Stretching zero-point energy of 1,1-difluoropropene

Consider the 8 bonds of 1,1-difluoropropene (SMILES CC=C(F)F), leaving out all other motion: 1 is C–F (1.322 Å, a = 2.12 Å⁻¹); 2 is C–C (1.329 Å, a = 1.87 Å⁻¹); 3 is C–C (1.499 Å, a = 1.74 Å⁻¹); 4 is C–F (1.324 Å, a = 2.13 Å⁻¹); 5 is C–H (1.093 Å, a = 1.91 Å⁻¹); 6 is C–H (1.099 Å, a = 1.92 Å⁻¹); 7 and 8 are C–H (1.103 Å, a = 1.95 Å⁻¹). With Δrᵢ a bond's extension and aᵢ its Morse parameter, let xᵢ = aᵢΔrᵢ ∈ ℝ, pᵢ = −i∂/∂xᵢ and yᵢ = 1 − exp(−xᵢ). Wilson's kinetic matrix and B3LYP/def2-SVP force constants, rounded and without couplings under 0.4%, give symmetric matrices g and f. In cm⁻¹, H = p·gp + y·fy, with

p·gp = 10.3p₁² + 9.82p₂² + 8.51p₃² + 10.4p₄² + 66.1p₅² + 66.8p₆² + 68.9(p₇² + p₈²) − 6.4(p₁p₂ + p₂p₄) − 4.3p₁p₄ − 5.2p₂p₃ − 4.4p₂p₅ − 4.6p₃p₅ − 3.5p₃p₆ − 3.4(p₃p₇ + p₃p₈) − 3.2(p₆p₇ + p₆p₈) − 3.1p₇p₈,
y·fy = 39800y₁² + 72800y₂² + 41500y₃² + 38800y₄² + 38900y₅² + 36700y₆² + 34400(y₇² + y₈²) + 6100y₁y₂ + 610y₁y₃ + 8700y₁y₄ + 3300y₂y₃ + 5900y₂y₄ − 440y₂y₆ + 690y₃y₄ + 1100y₃y₅ + 720y₃y₆ + 1800(y₃y₇ + y₃y₈) + 390y₄y₆ + 300(y₆y₇ + y₆y₈) + 570y₇y₈.

Bound its lowest eigenvalue E. All claims are about this model, not about experiment.

Bounds, including any figure marked "at least", are rounded outwards (lower ones down, upper ones up); within lower bounds, ε and d·η/2 are rounded up. The percentages below come from the printed numbers.

Uncoupled, each bond would be a Morse oscillator with energy √(gᵢᵢfᵢᵢ) − gᵢᵢ/4, in all 637.691 + 843.060 + 592.149 + 632.632 + 1586.999 + 1549.046 + 2·1522.307 = 8886.191. Since |2gᵢⱼpᵢpⱼ| ≤ ε(gᵢᵢpᵢ² + gⱼⱼpⱼ²) for ε = |gᵢⱼ|/√(gᵢᵢgⱼⱼ), and likewise for f, paying for the cross terms leaves the shares (0.473, −0.008, 0.402, 0.475, 0.816, 0.878, 0.882, 0.882) of the gᵢᵢ and (0.824, 0.851, 0.88, 0.818, 0.986, 0.969, 0.962, 0.962) of the fᵢᵢ. With a share that is negative, this way of separating the bonds gives no useful bound.

Completing a square with any vector field F(x) gives p·gp ≥ div F − F·g⁻¹F. Take F = N(y − η) for a matrix N with diagonal d, so that div F = Σdᵢ(1 − yᵢ), and put η = f⁻¹d/2. What remains is a quadratic form, and

E ≥ tr N − d·η/2 whenever f − Nᵀg⁻¹N ⪰ 0.

For N = diag(424.3, 411.6, 345.3, 423.4, 1463.4, 1486.5, 1471.5, 1471.5) that matrix has the pivots 17200, 42900, 23700, 12900, 3050, 2730, 1690, 3.81, and E ≥ 7497.5 − 62.54. The choice N = √(gf) makes the matrix vanish. Its trace is half the sum of the harmonic frequencies 897.9, 1173.4, 1321.9, 1807.4, 3035.2, 3100.6, 3150.9, 3212.2, which before their rounding is at least 8849.68. It has d = (612.71, 808.82, 576.18, 607.79, 1601.89, 1565.00, 1538.65, 1538.65) and η = (0.00656, 0.00496, 0.00523, 0.00657, 0.0205, 0.0211, 0.0220, 0.0220), whose unrounded values give d·η/2 ≤ 74.23.

From above, take the product of exp(−bᵢ(1 − mᵢ)xᵢ + bᵢyᵢ), with b = (62.16, 86.1, 69.83, 61.08, 24.26, 23.44, 22.34, 22.34) and means ⟨y⟩ = m = (0.00685, 0.00518, 0.00544, 0.00687, 0.0205, 0.0211, 0.022, 0.022). Its energy is 4406.53 (kinetic) + 4407.08 (variances) + 75.04 (m·fm). Ritz's method multiplies it by polynomials in y. Each distance below is to the best opposite bound, 8775.45 or 8775.93, relative to the anharmonic correction 74.23.

method | bound | distance | time
N diagonal | ≥ 7434.96 | 1810% | 40 ms
N on bonds that meet (32 entries) | ≥ 8745.7 | 41% | 70 ms
N full (64 entries) | ≥ 8775.45 | 0.65% | 30 ms
degree 0 (1 function) | ≤ 8888.7 | 153% | 60 ms
degree 2 (45 functions) | ≤ 8786.4 | 15% | 60 ms
degree 4 (495 functions) | ≤ 8777.0 | 2.1% | 100 ms
degree 6 (3003 functions) | ≤ 8775.93 | 0.65% | 300 ms

So 8775.45 ≤ E ≤ 8775.93 for 1,1-difluoropropene, and the uncoupled value is too high by at least 110.

Forcing some entries of N to zero, and maximizing its trace again, shows what the 5 kinds of pair with the largest |NᵢⱼNⱼᵢ| are worth; the loss is the fall in the lower bound. Couplings are relative to the geometric mean of the diagonal, and the correlation of the y's is the Ritz state's.

pairs | bonds | in g | in f | correlation | loss
(1,2) | C–F, C–C | −0.318 | 0.057 | −0.195 | 210
(2,4) | C–C, C–F | −0.317 | 0.056 | −0.194 | 210
(2,3) | C–C, C–C | −0.284 | 0.030 | −0.166 | 180
(2,5) | C–C, C–H | −0.086 | 0 | −0.043 | 66
(1,4) | C–F, C–F | −0.208 | 0.111 | −0.177 | 89

For other masses, recalculate the full N, and the Ritz value at degree 6 with b and m adapted to the new g. A deuteron on bond 5 makes g₅₅ = 35.61 and 8352.18 ≤ E ≤ 8352.69. A deuteron on bond 6 makes g₆₆ = 35.99 and 8365.29 ≤ E ≤ 8365.77. A deuteron on bond 7 makes g₇₇ = 37.12 and 8372.40 ≤ E ≤ 8372.88. In this model deuterium therefore prefers bond 5 (C–H), by at least 12 cm⁻¹.

Gaps and ratios use the printed bounds unless stated. Intermediate decimals and uncertified values are each rounded from full precision. The final lower bound is that of the full N, kept to eight decimals.